Partition function of an Ising spin glass on the truncated tetrahedron

Spins σ = ±1 on sites a to l have H = −ΣJσσ′ over 18 bonds.
J = 1: aj, cd, de, ef, el, fh, hi
J = −1: ab, ac, bc, bg, dl, fg, gh, ij, ik, jk, kl
Bound ln Z at kT = 2.

Bounds are rounded outwards (lower ones down, upper ones up), and the gaps between them come from the printed numbers.

As a trial state, keep only the tree ac, aj, bg, cd, ef, el, fh, gh, hi, ij, kl. Correlations multiply along it, with t = tanh(1/2) = 0.4621, so the other bonds' J⟨σσ⟩ are: ab via jihg, t⁵; bc via ghija, −t⁶; de via cajihf, t⁷; dl via cajihfe, −t⁸; fg via h, t²; ik via hfel, t⁵; jk via ihfel, −t⁶. Gibbs–Bogoliubov adds (t² + 2t⁵ − 2t⁶ + t⁷ − t⁸)/T to 12 ln 2 + 11 ln cosh(1/2), so ln Z ≥ 9.758. Retuning the tree's correlations gives 9.823, with fh moving most, to 0.70.

If a random tree contains each bond with probability ρ, then H is the mean of tree models with couplings J/ρ, and convexity bounds ln Z from above. With the two trees
ab, ac, cd, dl, ef, el, fg, gh, hi, ij, kl
ac, aj, bc, bg, cd, de, dl, fg, fh, ik, jk
equally likely, ln Z ≤ 12 ln 2 + 7 ln cosh(1) + 4 ln cosh(1/2) ≤ 11.835. Over all 6,000 spanning trees, ρ is the effective resistance: 17/30 on ab, ac, bc, de, dl, el, fg, fh, gh, ij, ik, jk; 7/10 on aj, bg, cd, ef, hi, kl. That gives 11.671.

Any n sites can hold Σρ ≤ n − 1, and within that limit the best ρ evens out |J|/ρ. The densest part is the whole graph, with Σ|J| = 18 for eleven tree bonds. So ln Z ≤ 12 ln 2 + 11 ln cosh(9/11) ≤ 11.650, whatever the signs.

Splitting Z by the relative signs of some spins merges them into one, which feels the sum of their fields. Each line bounds one branch's ln Z with its own best ρ, after any constant ΣJσσ′/T among the merged spins.
a = b: field −2c − g + j; −1/2 + 11 ln 2 + ln cosh(1) + 9 ln cosh(5/6) ≤ 10.378
a = −b: field g + j; 1/2 + 11 ln 2 + 9 ln cosh(7/9) + ln cosh(1/2) ≤ 10.730
a = b = f: field −2c + e − 2g + h + j; −1/2 + 10 ln 2 + 3 ln cosh(1) + 6 ln cosh(11/12) ≤ 9.9639
a = b = −f: field −2c − e − h + j; −1/2 + 10 ln 2 + ln cosh(1) + 7 ln cosh(6/7) + ln cosh(1/2) ≤ 9.2925
a = −b = f: field e + h + j; 1/2 + 10 ln 2 + 7 ln cosh(11/14) + 2 ln cosh(1/2) ≤ 9.6410
a = −b = −f: field −e + 2g − h + j; 1/2 + 10 ln 2 + 2 ln cosh(1) + 6 ln cosh(5/6) + ln cosh(1/2) ≤ 10.2984
a = b = f = i: field −2c + e − 2g + 2h − k; −1/2 + 9 ln 2 + 2 ln cosh(5/4) + ln cosh(1) + 4 ln cosh(7/8) + ln cosh(1/2) ≤ 8.933
a = b = f = −i: field −2c + e − 2g + 2j + k; −1/2 + 9 ln 2 + 7 ln cosh(1) + ln cosh(1/2) ≤ 8.895
a = b = −f = i: field −2c − e − k; −1/2 + 9 ln 2 + ln cosh(1) + 4 ln cosh(7/8) + 2 ln cosh(1/2) ≤ 7.781
a = b = −f = −i: field −2c − e − 2h + 2j + k; −1/2 + 9 ln 2 + 7 ln cosh(1) + ln cosh(1/2) ≤ 8.895
a = −b = f = i: field e + 2h − k; 1/2 + 9 ln 2 + ln cosh(1) + 4 ln cosh(3/4) + 3 ln cosh(1/2) ≤ 8.566
a = −b = f = −i: field e + 2j + k; 1/2 + 9 ln 2 + 2 ln cosh(1) + 3 ln cosh(5/6) + 2 ln cosh(1/2) ≤ 8.786
a = −b = −f = i: field −e + 2g − k; 1/2 + 9 ln 2 + ln cosh(1) + 4 ln cosh(3/4) + 3 ln cosh(1/2) ≤ 8.566
a = −b = −f = −i: field −e + 2g − 2h + 2j + k; 1/2 + 9 ln 2 + 2 ln cosh(5/4) + 2 ln cosh(1) + 3 ln cosh(5/6) + ln cosh(1/2) ≤ 9.938
The table sums Z over these branches and those of further splits, giving each its own retuned tree for the lower bound. The spins are picked greedily for the upper bound, in an untimed search. Gaps are relative to ln Z − 12 ln 2, which by enumeration is 1.951.
spins merged | ln Z ≥ | ln Z ≤ | gap | time
ab | 9.922 | 11.263 | 69% | 0.1 s
abf | 9.981 | 11.254 | 65% | 0.2 s
abfi | 10.110 | 11.040 | 48% | 0.3 s
abfij | 10.153 | 10.696 | 28% | 0.5 s
abfijd | 10.231 | 10.597 | 19% | 0.7 s
abfijdl | 10.265 | 10.291 | 1.3% | 0.5 s
abfijdlg | 10.269 | 10.270 | 0.051% | 0.2 s

Of four rings of 3 bonds, abc, del and ijk are frustrated. Enumeration gives the levels −12 (×8), −10 (×40), −8 (×122), −6 (×300), … and ln Z = 10.269. Bethe's choice ρ = 1 gives 10.480, which the bounds already show to be too high. At other temperatures, without branching, ln Z is bounded as follows.
T | tree ≥ | exact | reweighted ≤
8 | 8.40 | 8.45 | 8.55
4 | 8.67 | 8.84 | 9.22
1 | 14.14 | 14.81 | 19.11
1/2 | 25.50 | 26.17 | 36.71